Lowest level of a quantum-well structure with 250 meV barriers

In this cross-section the outer rectangles reach to infinity. The inner columns are 6, 5 and 8 nm wide, and the inner rows, from the top, 8, 4 and 6 nm high.

  1    2    3    4    5
  6   [7]  [8]  [9]  10
 11  [12]  13  [14]  15
 16  [17]  18  [19] [20]
 21   22   23   24   25

Brackets mark the well material, with V = 0 and effective mass m = 0.045. Elsewhere V = 250 meV and m = 0.08. Bound the lowest level E of −∇·c∇ + V in the plane, where c = (38.1/m) meV·nm², and its binding energy below the continuum of the quantum wells. Where is the coarse lower bound's slack?

Bounds, including those on the binding energy, are rounded outwards (lower ones down, upper ones up). Gaps and binding energies come from the printed bounds.

In meV and nm, c = 846.7 in the well and 476.3 outside. Motion along any one column or row costs at least that line's one-dimensional lowest level ε.

line | well widths | ε ≥
column 1, 6, 11, 16, 21 | no well | 250
column 2, 7, 12, 17, 22 | 18 nm | 15.9
column 3, 8, 13, 18, 23 | 8 nm | 50.6
column 4, 9, 14, 19, 24 | 18 nm | 15.9
column 5, 10, 15, 20, 25 | 6 nm | 71.3
row 1, 2, 3, 4, 5 | no well | 250
row 6, 7, 8, 9, 10 | 19 nm | 14.6
row 11, 12, 13, 14, 15 | 6 nm and 8 nm | 50.5
row 16, 17, 18, 19, 20 | 6 nm and unbounded | 0
row 21, 22, 23, 24, 25 | no well | 250

The outermost lines put the continuum's edge between 71.323 and 71.324. With ε as the potential along the other axis, and the smaller c throughout, the adiabatic bound is E ≥ 34.4 by columns and 32.1 by rows. Hard walls around a 19×8 nm rectangle give E ≤ 846.7×425π²/23104 ≤ 153.8, too high to show binding.

Hersch's method gives each shared border its own number p, and adds p∫ψ² over that border to the energy on one side and −p∫ψ² on the other, which changes nothing in total. Each rectangle then separates into intervals with these Robin coefficients at their ends (c∂ψ/∂n + pψ = 0), and E is at least the lowest rectangle's level. The table gives each interval's two coefficients and its ground state, with rounded constants and coordinates measured within the rectangle, and adds up the exact levels, each rounded down.

rectangle | x ends: ground state | y ends: ground state | level ≥
1 | (open, −225): exp(0.472x) | (−210, open): exp(−0.441y) | 250 − 106.3 − 92.6 = 51.1
2 | (225, −50): sin(0.0816x + 0.17) | (−310, open): exp(−0.651y) | 250 + 3.1 − 201.8 = 51.3
3 | (50, 10): cos(0.150x − 0.61) | (−315, open): exp(−0.661y) | 250 + 10.7 − 208.4 = 52.3
4 | (−10, 210): sin(0.139(8−x) + 0.31) | (−315, open): exp(−0.661y) | 250 + 9.2 − 208.4 = 50.8
5 | (−210, open): exp(−0.441x) | (−225, open): exp(−0.472y) | 250 − 92.6 − 106.3 = 51.1
6 | (open, −320): exp(0.672x) | (25, 210): sin(0.182(8−y) + 0.39) | 250 − 215.1 + 15.8 = 50.7
7 | (320, −60): sin(0.122x + 0.31) | (110, 310): sin(0.204(8−y) + 0.51) | 12.6 + 35.1 = 47.7
8 | (60, −30): cos(0.0657x − 0.82) | (200, 315): sin(0.228(8−y) + 0.55) | 3.6 + 44.0 = 47.6
9 | (30, 320): sin(0.169(8−x) + 0.42) | (25, 315): sin(0.166(8−y) + 0.42) | 24.3 + 23.3 = 47.6
10 | (−320, open): exp(−0.672x) | (15, 225): sin(0.174(8−y) + 0.35) | 250 − 215.1 + 14.4 = 49.3
11 | (open, −315): exp(0.661x) | (75, −25): cos(0.125y − 0.90) | 250 − 208.4 + 7.4 = 49.0
12 | (315, 155): cos(0.261x − 0.96) | (150, −110): sinh(0.103y + 0.66) | 57.8 − 9.0 = 48.8
13 | (−155, −210): cosh(0.480x − 0.82) | (30, −200): cosh(0.439y + 0.14) | 250 − 109.9 − 91.9 = 48.2
14 | (210, 240): cos(0.220x − 0.85) | (60, −25): cos(0.0884y − 0.68) | 40.8 + 6.6 = 47.4
15 | (−240, open): exp(−0.504x) | (−180, −15): cosh(0.412(4−y) − 0.077) | 250 − 121.0 − 80.9 = 48.1
16 | (open, −305): exp(0.640x) | (235, −75): sinh(0.115y + 0.24) | 250 − 195.4 − 6.3 = 48.3
17 | (305, 260): cos(0.286x − 0.90) | (335, −150): sinh(0.154y + 0.41) | 69.4 − 20.2 = 49.2
18 | (−260, −310): cosh(0.668x − 1.2) | (225, −30): sin(0.144y + 0.30) | 250 − 212.3 + 9.8 = 47.5
19 | (310, 105): sin(0.202x + 0.50) | (320, −60): sin(0.122y + 0.31) | 34.5 + 12.6 = 47.1
20 | (−105, open): exp(−0.124x) | (305, 180): cos(0.267y − 0.93) | −13.1 + 60.5 = 47.4
21 | (open, −200): exp(0.420x) | (open, −235): exp(0.493y) | 250 − 84.0 − 116.0 = 50.0
22 | (200, 105): sin(0.277x + 0.58) | (open, −335): exp(0.703y) | 250 + 36.4 − 235.7 = 50.7
23 | (−105, −200): cosh(0.449x − 0.54) | (open, −225): exp(0.472y) | 250 − 95.9 − 106.3 = 47.8
24 | (200, 35): sin(0.190x + 0.42) | (open, −320): exp(0.672y) | 250 + 17.1 − 215.1 = 52.0
25 | (−35, open): exp(−0.0735x) | (open, −305): exp(0.640y) | 250 − 2.6 − 195.4 = 52.0

Hence E ≥ 47.1, set by rectangle 19. Subdividing tightens this. Each row below uses the optimal p on its grid for the lower bound, and Rayleigh–Ritz with piecewise biquadratic functions for the upper one. Those end in exponential tails.

parts per inner side | per open side | numbers p | lower | upper | gap/binding | time
1 | 1 | 40 | 47.74 | 52.66 | 22% | 8 ms
2 | 2 | 180 | 48.81 | 49.69 | 4.0% | 30 ms
4 | 4 | 760 | 49.21 | 49.39 | 0.82% | 90 ms
8 | 8 | 3120 | 49.327 | 49.372 | 0.20% | 0.5 s
16 | 17 | 13284 | 49.358 | 49.370 | 0.055% | 3.0 s

It binds by 21.953 to 21.966 meV (the table divides by the first), where the adiabatic bound allows 37.0 and the certificate 24.3.

With undivided rectangles, the best p makes all 25 levels equal, and their Lagrange multipliers act as probabilities. On the best trial state the 25 inequalities have a total slack of 49.370 − 47.74 ≈ 1.6. The shares, uncertified, are:

rectangle | multiplier | trial probability | slack
9 | 28.7% | 30.8% | 18.5%
8 | 19.1% | 19.2% | 6.8%
14 | 17.1% | 16.0% | 16.5%
19 | 11.2% | 10.6% | 8.8%
7 | 8.9% | 9.7% | 3.5%
20 | 5.4% | 3.4% | 7.7%
12 | 2.4% | 2.5% | 4.5%
13 | 1.9% | 2.2% | 16.9%
15 | 1.0% | 0.9% | 14.4%
10 | 0.6% | 0.8% | 0.4%
4 | 0.6% | 0.8% | 0.2%
17 | 0.7% | 0.7% | 0.3%
3 | 0.6% | 0.6% | <0.1%
18 | 0.4% | 0.5% | 0.8%
the other eleven together | 1.4% | 1.3% | 0.7%